Weighted cluster bounds for the spinless t–V model on the orthogonal-dimer chain at n = 1/4

Spinless fermions move on an infinite one-dimensional lattice with sites A, B, C and D in each cell. Each cell's bonds, with the far end's cell offset in brackets, are of three types:
  α (sides): A–B, A–C, B–D, C–D, with t = 1, V = 1
  β (dimers): B–C, with t = 0.7, V = 0.7
  γ (dimers): D–A(1), with t = 0.7, V = 0.7
Each site has three bonds.

  H = Σ_bonds [−t T_ij + V n_i n_j],

with T_ij = c†_i c_j + h.c. and n_i = c†_i c_i. There are n = 1/4 fermions per site, or 1 per cell, and e is the ground-state energy per site. How well do clusters of 2 to 14 sites bound e from below?

Bounds are rounded outwards (lower ones down, upper ones up), and a tiny safety margin can shift even round values. Unless stated otherwise, gaps and percentages come from the printed numbers.

Single bonds. Sharing each site's terms equally among its bonds writes H − μ Σ n_i, with μ = −3, as a sum of two-site operators h.
  α, 4 per cell (1 = A, 2 = B): h = −T_12 + n_1 n_2 + (n_1 + n_2). With N = 0 to 2 fermions the lowest levels are 0, 0 and 3.
  β, 1 per cell (1 = B, 2 = C): h = −0.7 T_12 + 0.7 n_1 n_2 + (n_1 + n_2). The levels are 0, 0.3 and 2.7.
  γ, 1 per cell (1 = D, 2 = A): the same h as β.
A cell has ⟨Σ n_i⟩ = 1, so e ≥ [4 × (0) + 0 + 0 − 3]/4 = −0.7500.

Upper bounds come from trial states. Uncorrelated sites, filled at random, have energy 27/320. A Hartree–Fock state with about equal densities on equivalent sites gives e ≤ −0.599627. A matrix-product state of bond dimension 16 gives e ≤ −0.600322. A gap is the distance from a lower bound to −0.600322, relative to the energy 27/320 + 0.600322 = 0.684697 gained over the uncorrelated sites.

Anderson's clusters. Averaging a ground state over the lattice's symmetries keeps its energy and gives equivalent terms equal means. The equivalent sites are A ~ D and B ~ C. So if a cluster operator h has the same total coefficient, for each type of term, as one cell of H − μ Σ n_i, then 4e − μ = ⟨h⟩, which is at least the lowest level λ of h over all sectors of particle number. Each bound has its own best μ, and a cluster's means refer to a mixture of the lowest states of h with the right density. Several clusters (I, II, …) may share h, and then their λ add. In equal sharing, each of them counts once for every symmetric copy that it has per cell. The table gives the lower bound on e when each total is shared equally, and when the shares are optimized. Sites are named by position, so B1 is site B of cell 1.
row | sites | shape | bonds | largest sector | equal weights | optimized | gap | seconds
(a) | A0 B0 C0; B0 D0 A1 | triangle; path | 2α 1β; 1α 1γ | 3 | −0.775858 | −0.675001 | 11% | <0.1
(b) | B0 C0 D0 A1 | triangle, one dangling site | 2α 1β 1γ | 6 | −0.816691 | −0.675001 | 11% | <0.1
(c) | A0 B0 C0 D0 A1 | two triangles, one dangling site | 4α 1β 1γ | 10 | −0.619185 | −0.611986 | 1.7% | <0.1
(d) | A0 B0 C0 D0 A1 B1 | two triangles, two dangling sites | 5α 1β 1γ | 20 | −0.615336 | −0.609234 | 1.3% | <0.1
(e) | D0 A1 B1 C1 D1 A2 | two triangles, two dangling sites | 4α 1β 2γ | 20 | −0.615208 | −0.606622 | 0.92% | <0.1
(f) | A0 B0 C0 D0 A1 B1 C1 | three triangles | 6α 2β 1γ | 35 | −0.614052 | −0.606620 | 0.92% | 0.1
(g) | A0 B0 C0 D0 A1 B1 C1 D1 | four triangles | 8α 2β 1γ | 70 | −0.613276 | −0.606600 | 0.92% | <0.1
(h) | A0 B0 C0 D0 A1 B1 C1 D1 A2 | four triangles, one dangling site | 8α 2β 2γ | 126 | −0.610699 | −0.602010 | 0.25% | 0.2
(i) | A0 B0 C0 D0 A1 B1 C1 D1 A2 B2 | four triangles, two dangling sites | 9α 2β 2γ | 252 | −0.607648 | −0.601660 | 0.20% | 0.3
(j) | D0 A1 B1 C1 D1 A2 B2 C2 D2 A3 | four triangles, two dangling sites | 8α 2β 3γ | 252 | −0.608919 | −0.601303 | 0.14% | 0.3
(k) | A0 B0 C0 D0 A1 B1 C1 D1 A2 B2 C2 D2 | six triangles | 12α 3β 2γ | 924 | −0.606885 | −0.601279 | 0.14% | 0.6
(l) | A0 B0 C0 D0 A1 B1 C1 D1 A2 B2 C2 D2 A3 B3 | six triangles, two dangling sites | 13α 3β 3γ | 3432 | −0.605090 | −0.600632 | 0.045% | 3
(m) | D0 A1 B1 C1 D1 A2 B2 C2 D2 A3 B3 C3 D3 A4 | six triangles, two dangling sites | 12α 3β 4γ | 3432 | −0.606501 | −0.600554 | 0.034% | 2
With equal weights (b) loses to some smaller cluster. Optimized, (h) with 9 sites beats every equal-weight row.

Number the sites as listed, from 1. Row (a) has bonds α 12 13, β 23 in I and α 12, γ 23 in II. Its optimized weights, at μ = −2.7, round to
  h on I = −1.95(T_12 + T_13)/2 − 0.7 T_23 + 2(n_1 n_2 + n_1 n_3)/2 + 0.7 n_2 n_3 + 1.95 n_1 + 3.35(n_2 + n_3)/2.
  h on II = −2.05 T_12 − 0.7 T_23 + 2 n_1 n_2 + 0.7 n_2 n_3 + 2.75 n_2 + 0.7 n_3 + 2.05 n_1.
With 0, 1, 2, … fermions the lowest levels are about 0.000, 0.000, 3.17, 8.00 on I; 0.000, 0.000, 1.23, 8.20 on II. The proved minima give e ≥ [−0.000001 − 0.000001 − 2.7]/4 ≥ −0.675001.

Row (d) has bonds α 12 13 24 34 56, β 23, γ 45. Its optimized weights, at μ = −1.314, round to
  h = −0.901(T_12 + T_13)/2 − 2.37(T_24 + T_34)/2 − 0.729 T_56 − 0.7 T_23 − 0.7 T_45 + 2.152(n_1 n_2 + n_1 n_3)/2 + 1.467(n_2 n_4 + n_3 n_4)/2 + 0.381 n_5 n_6 + 0.7 n_2 n_3 + 0.7 n_4 n_5 + 0.027 n_1 + 1.746 n_4 + 0.855 n_5 + 2.041(n_2 + n_3)/2 + 0.587 n_6.
The levels are about 0.00, −1.123, −1.123, −0.19, 1.85, 5.38, 10.66. The proved minimum gives e ≥ [−1.123042 − 1.314]/4 ≥ −0.609261. A separate certificate, not shown, has less rounded coefficients, and its own minimum over all particle numbers gives −0.609234.

Row (e) has bonds α 23 24 35 45, β 34, γ 12 56. Its optimized weights, at μ = −0.97, round to
  h = −4(T_23 + T_24 + T_35 + T_45)/4 − 0.7 T_34 − 0.7(T_12 + T_56)/2 + 4(n_2 n_3 + n_2 n_4 + n_3 n_5 + n_4 n_5)/4 + 0.7 n_3 n_4 + 0.7(n_1 n_2 + n_5 n_6)/2 + 0.06(n_1 + n_6)/2 + 1.88(n_2 + n_5)/2 + 1.94(n_3 + n_4)/2.
The levels are about 0.00, −1.458, −1.455, −1.32, 0.61, 4.13, 9.28. The proved minimum gives e ≥ [−1.457641 − 0.97]/4 ≥ −0.606911. A separate certificate with less rounded coefficients gives −0.606622.

Row (h) has bonds α 12 13 24 34 56 57 68 78, β 23 67, γ 45 89. In its certificate, at μ = −1.01, h is the sum over rows of the coefficient times the average of the operators.
operators | equal share | mean at equal shares (uncertified) | optimized coefficient, rounded
T_ij on α bonds, total −4:
  T_12, T_13 | 1/4 | 0.50 | −0.13
  T_24, T_34 | 1/4 | 0.47 | −0.691
  T_56, T_57 | 1/4 | 0.48 | −1.762
  T_68, T_78 | 1/4 | 0.48 | −1.417
T_ij on β bonds, total −0.7:
  T_23 | 1/2 | 0.57 | −0.407
  T_67 | 1/2 | 0.55 | −0.293
T_ij on γ bonds, total −0.7:
  T_45 | 1/2 | 0.18 | −0.451
  T_89 | 1/2 | 0.28 | −0.249
n_i n_j on α bonds, total 4:
  n_1 n_2, n_1 n_3 | 1/4 | 0.001 | 0.46
  n_2 n_4, n_3 n_4 | 1/4 | 0.005 | 0.675
  n_5 n_6, n_5 n_7 | 1/4 | 0.01 | 1.583
  n_6 n_8, n_7 n_8 | 1/4 | 0.01 | 1.282
n_i n_j on β bonds, total 0.7:
  n_2 n_3 | 1/2 | 0.00 | 0.35
  n_6 n_7 | 1/2 | 0.00 | 0.35
n_i n_j on γ bonds, total 0.7:
  n_4 n_5 | 1/2 | 0.04 | 0.445
  n_8 n_9 | 1/2 | 0.01 | 0.255
n_i on A and D, total 2.02:
  n_1 | 1/5 | 0.22 | −0.094
  n_4 | 1/5 | 0.22 | 0.55
  n_5 | 1/5 | 0.24 | 0.987
  n_8 | 1/5 | 0.27 | 0.595
  n_9 | 1/5 | 0.15 | −0.018
n_i on B and C, total 2.02:
  n_2, n_3 | 1/2 | 0.29 | 0.981
  n_6, n_7 | 1/2 | 0.27 | 1.039
The levels are about 0.00, −1.15, −1.398, −1.398, −1.29, −0.17, 1.27, 3.05, 5.35, 9.44. The proved minimum gives e ≥ [−1.398255 − 1.01]/4 ≥ −0.602064. A separate certificate with less rounded coefficients gives −0.602010. Equal weights let ⟨n_8⟩ exceed ⟨n_9⟩ by 0.12, and the optimum brings both to about 0.21.

Reweighting (h) gains 0.008689, or 84% of its gap at equal weights. By the unrounded bounds of separate runs, reweighting only n_i gives 39% of that gain, only n_i n_j gives 35% and only T_ij gives 22%. Reweighting all but n_i gives 62%, all but n_i n_j gives 99% and all but T_ij gives 74%.

Result: −0.600554 ≤ e ≤ −0.600322, a gap of 0.034%. The lower bound comes from row (m), by a separate certificate that is not shown.